Bottom of the lowest band, from local energies, in a rhombohedral lattice with space group R3̄c

A particle in the infinite continuum has H = −∇² + V, where

V = 2 C₁ + C₂
C₁ = cos(x − 2z) + cos(y + 2z) + cos(x − y + 2z)
C₂ = cos(3x − 2y − z) − cos(3x − y + z) − cos(2x − 3y − z) + cos(2x + y + z) + cos(x − 3y + z) − cos(x + 2y − z)

The coordinates are the phases bᵢ·r of the conventional cell's reciprocal basis, so ∇² = ∂x² + ∂x∂y + ∂y² + 0.75∂z², with energies in units of ħ²b₁²/2m. Reciprocal vectors G = (h, j, l) have integer entries with j + l − h divisible by 3, and |G|² = h² + hj + j² + 0.75l². Bound the least energy E₀, which is measured from V's mean.

Bounds are rounded outwards (lower ones down, upper ones up). Percentages come from the printed numbers.

Term by term V ≥ −(2×3 + 1×6) = −12, and subdividing the cell proves V ≥ v = −7.57. To improve on E₀ ≥ −7.57, write H = (∇ + ∇S)†·(∇ + ∇S) + ε, with S real and periodic. Here ε = V + ∇²S − |∇S|² is the local energy of exp(−S). The first term is nonnegative and annihilates exp(−S), so min ε ≤ E₀ ≤ max ε (Barta).

Build S from C₁ and C₂. Each symmetrized wave C below has −∇²C = tC, so its coefficient in ∇Cᵢ·∇Cⱼ is that in CᵢCⱼ times (tᵢ + tⱼ − t)/2.

wave | t | size at most
C₁ | 4 | 3
C₂ | 7.75 | 6
C₃ = cos(2x − y) + cos(x − 2y) + cos(x + y) | 3 | 3
C₄ = [sin(2x − y) − sin(x − 2y) − sin(x + y)] sin 3z | 9.75 | 3
C₅ = cos(3x − 2y + 2z) + cos(3x − y − 2z) + cos(2x − 3y + 2z) + cos(2x + y − 2z) + cos(x − 3y − 2z) + cos(x + 2y + 2z) | 10 | 6
C₆ = cos(4x − 2y) + cos(2x − 4y) + cos(2x + 2y) | 12 | 3
C₇ = cos(x + 4z) + cos(y − 4z) + cos(x − y − 4z) | 13 | 3
C₈ = cos(4x − 3y + z) − cos(4x − y − z) − cos(3x − 4y + z) + cos(3x + y − z) + cos(x − 4y − z) − cos(x + 3y + z) | 13.75 | 6
C₉ = cos(2x − 4z) + cos(2y + 4z) + cos(2x − 2y + 4z) | 16 | 3
C₁₀ = [sin(4x − 2y) − sin(2x − 4y) − sin(2x + 2y)] sin 3z | 18.75 | 3
C₁₁ = cos(4x − 2z) + cos(4y + 2z) + cos(4x − 4y + 2z) | 19 | 3
C₁₂ = cos(5x − 4y) + cos(5x − y) + cos(4x − 5y) + cos(4x + y) + cos(x − 5y) + cos(x + 4y) | 21 | 6
C₁₃ = cos(6x − 3y) + cos(3x − 6y) + cos(3x + 3y) | 27 | 3
C₁₄ = cos(5x + 2z) + cos(5y − 2z) + cos(5x − 5y − 2z) | 28 | 3
C₁₅ = cos(6x − 4y − 2z) + cos(6x − 2y + 2z) + cos(4x − 6y − 2z) + cos(4x + 2y + 2z) + cos(2x − 6y + 2z) + cos(2x + 4y − 2z) | 31 | 6

C₁² = 3/2 + C₃ + C₇ + (1/2) C₉, so |∇C₁|² = 6 + (5/2) C₃ − (5/2) C₇ − 2 C₉
C₁C₂ = −(1/2) C₂ + C₄ + (1/2) C₈ + C₁₀, so ∇C₁·∇C₂ = −C₂ + C₄ − (1/2) C₈ − (7/2) C₁₀
C₂² = 3 − C₃ − C₁ + C₅ − C₆ − C₁₁ + C₁₂ − C₁₃ − C₁₄ + (1/2) C₁₅, so |∇C₂|² = 93/4 − (25/4) C₃ − (23/4) C₁ + (11/4) C₅ − (7/4) C₆ + (7/4) C₁₁ − (11/4) C₁₂ + (23/4) C₁₃ + (25/4) C₁₄ − (31/8) C₁₅

For S = s₁C₁ + s₂C₂, ε has mean −6 s₁² − 23.25 s₂², and its terms include C₁ times 2 − 4 s₁ + 5.75 s₂² and C₂ times 1 − 7.75 s₂ + 2 s₁s₂.

The coefficients 0.5 and 4/31 would make ∇²S cancel V. Tuned for a term-by-term estimate, S = 0.19 C₁ + 0.12 C₂ gives
ε = −0.5514 + 1.3228 C₁ + 0.1156 C₂ − 0.00025 C₃ − 0.0456 C₄ − 0.0396 C₅ + 0.0252 C₆ + 0.09025 C₇ + 0.0228 C₈ + 0.0722 C₉ + 0.1596 C₁₀ − 0.0252 C₁₁ + 0.0396 C₁₂ − 0.0828 C₁₃ − 0.09 C₁₄ + 0.0558 C₁₅.
The waves add up to at most 7.383 in size, so E₀ ≥ −7.94, which is no better than v.

Tuned for the true minimum, S = 0.27 C₁ + 0.097 C₂ gives
ε = −0.65615925 + 0.97410175 C₁ + 0.30063 C₂ − 0.12344375 C₃ − 0.05238 C₄ − 0.02587475 C₅ + 0.01646575 C₆ + 0.18225 C₇ + 0.02619 C₈ + 0.1458 C₉ + 0.18333 C₁₀ − 0.01646575 C₁₁ + 0.02587475 C₁₂ − 0.05410175 C₁₃ − 0.05880625 C₁₄ + 0.036459875 C₁₅.
At (0, 0, π/2), ε ≈ −2.76, and subdivision proves −2.94 ≤ ε ≤ 2.8 everywhere.

Since min ε is concave in S, it can be maximized numerically, and then proved by subdivision. The listed waves join S in order of their terms' sizes in the last ε above. The shortfall is measured from the upper end of −1.865 ≤ E₀ ≤ −1.864, which Ritz's method and a Schur complement give in 553 fully symmetric functions (the ground state is positive, so it has that symmetry).

waves in S | rounded coefficients of C₁, C₂ | E₀ ≥ | relative shortfall | time
C₁ and C₂ | 0.27, 0.097 | −2.94 | 58% | 0.3 s
+ C₇, C₁₀ | 0.33, 0.098 | −2.74 | 47% | 1.1 s
+ C₃, C₉, C₁₅ | 0.37, 0.11 | −2.41 | 29% | 0.8 s
+ C₄, C₅, C₆, C₈, C₁₁, C₁₂, C₁₃, C₁₄ | 0.39, 0.12 | −2.13 | 14% | 0.95 s
+ 15 more from the previous row's ε | 0.43, 0.13 | −2.00 | 7.3% | 1.5 s

Second-order perturbation theory gives −2²×(3/2)/4 − 1²×3/7.75 ≈ −1.887, which is provably too low, by about 1.2% of |E₀|.

Scale V by λ, and compare the first row's bound and relative shortfall with those of the Schur complement on the 5 functions of least t, which lowers λV among the rest to a floor proved afresh for each λ. Barta's bounds use the unrounded coefficients.

λ | E₀ at most | floor of λV | rounded coefficients in S | Barta | Schur
0.25 | −0.12113 | −1.9 | 0.10, 0.031 | −0.347 (186%) | −0.12129 (0.13%)
1 | −1.864 | −7.57 | 0.27, 0.097 | −2.94 (58%) | −2.02 (8.4%)
4 | −16.0 | −30.3 | 0.69, 0.26 | −18.4 (15%) | −24.6 (54%)
16 | −89.7 | −121 | 1.4, 0.56 | −94.6 (5.5%) | −130.2 (45%)

Barta's bound is the higher only at λ = 4 and 16.